Temple and Schur bounds for Cu₂Fe₂ as a butterfly

Sites 1, 2 are Cu²⁺ (s = 1/2); sites 3, 4 are Fe³⁺ (s = 5/2). H = Σ J Sᵢ·Sⱼ over 5 bonds (model values, cm⁻¹):
J = 20 on 1–3, 2–3, 2–4
J = 18 on 1–4
J = −10 on 1–2
Bound E(S), the lowest energy of total spin S, and find the ground state's spin.

Bounds are rounded outwards (lower ones down, upper ones up), and the squared elements w and the terms of Schur's sum are rounded up. Errors and differences come from the printed numbers.

With S(…) summing spins, H is H₀ = −10 S₁·S₂ + 20 S(1,2)·S(3,4) plus V = −2 S₁·S₄. If S(1,2) and S(3,4) have spins a and b, H₀ has Kambe's levels ε = −15 a(a+1) − 10 b(b+1) + 10 S(S+1) + 7.5. Also −2 S₁·S₄ ≥ −2×(1/2)×(5/2) = −2.5.

By Weyl, a sector's nth level is at least its nth ε − 2.5; ρ is this bound for n = 2. Its first Kambe state has ⟨H⟩ = η ≥ E, where each bond of V adds J × projection factors × the dot product of the groups it joins. V's squared elements w to other states follow from 6j symbols, and only nonzero ones are listed. Temple gives E ≥ η − Σw/(ρ − η) if η < ρ. The Schur complement gives E ≥ L if L < ρ and Σ w/(ε − 2.5 − L) ≤ η − L.

S = 4, 4 multiplets: (a, b) = (1, 5) at ε = −122.5, (1, 4) at −22.5, (0, 4) at 7.5, (1, 3) at 57.5.
  η = −122.5 − 2×(1/2)×(1/2)×(−6) = −119.5, and ρ = −25.
  To (1, 4) at −22.5: w = 2²×11/36 < 1.22223
  To (0, 4) at 7.5: w = 2²×55/144 < 1.52778
  Temple: E ≥ −119.5 − 2.75001/94.5 ≥ −119.5292.
  Schur: L = −119.5252 works, as 1.22223/94.5252 + 1.52778/124.5252 ≤ 0.0129303 + 0.0122689 = 0.0251992 ≤ 0.0252.

S = 3, 4 multiplets: (a, b) = (1, 4) at ε = −102.5, (1, 3) at −22.5, (0, 3) at 7.5, (1, 2) at 37.5.
  η = −102.5 − 2×(1/2)×(1/2)×(−5) = −100, and ρ = −25.
  To (1, 3) at −22.5: w = 2²×15/28 < 2.143
  To (0, 3) at 7.5: w = 2²×5/7 < 2.858
  Temple: E ≥ −100 − 5.001/75 ≥ −100.0667.
  Schur: L = −100.0558 works, as 2.143/75.0558 + 2.858/105.0558 ≤ 0.02856 + 0.02721 = 0.05577 ≤ 0.0558.

Diagonalization certifies −119.525064 ≤ E(4) ≤ −119.525063. Errors from that upper end, relative to η − E ≈ −119.5 + 119.525063 = 0.025063, with Schur and Ritz keeping the lowest Kambe states exactly:
  Weyl: ≥ −125 (21845%)
  Temple: ≥ −119.5292 (17%)
  1 state: ≥ −119.5252 (0.55%), ≤ −119.5 (100%)
  2 states: ≥ −119.52532 (1.0%), ≤ −119.5125 (50%)
  3 states: ≥ −119.525064 (<0.01%), ≤ −119.525063 (<0.01%)
Schur's bound holds at every size, but need not rise with it.
Second-order perturbation theory, −119.5 − 1.22223/100 − 1.52778/130 ≈ −119.5240, is too high by 4.2% of η − E.

For other spins Weyl gives E(2) ≥ −85 from (1, 3), E(1) ≥ −65 from (1, 2), E(0) ≥ −45 from (1, 1), and no less for the rest. So S = 4 is lowest, by between −100.0558 + 119.525063 = 19.469263 and −100 + 119.525064 = 19.525064 cm⁻¹.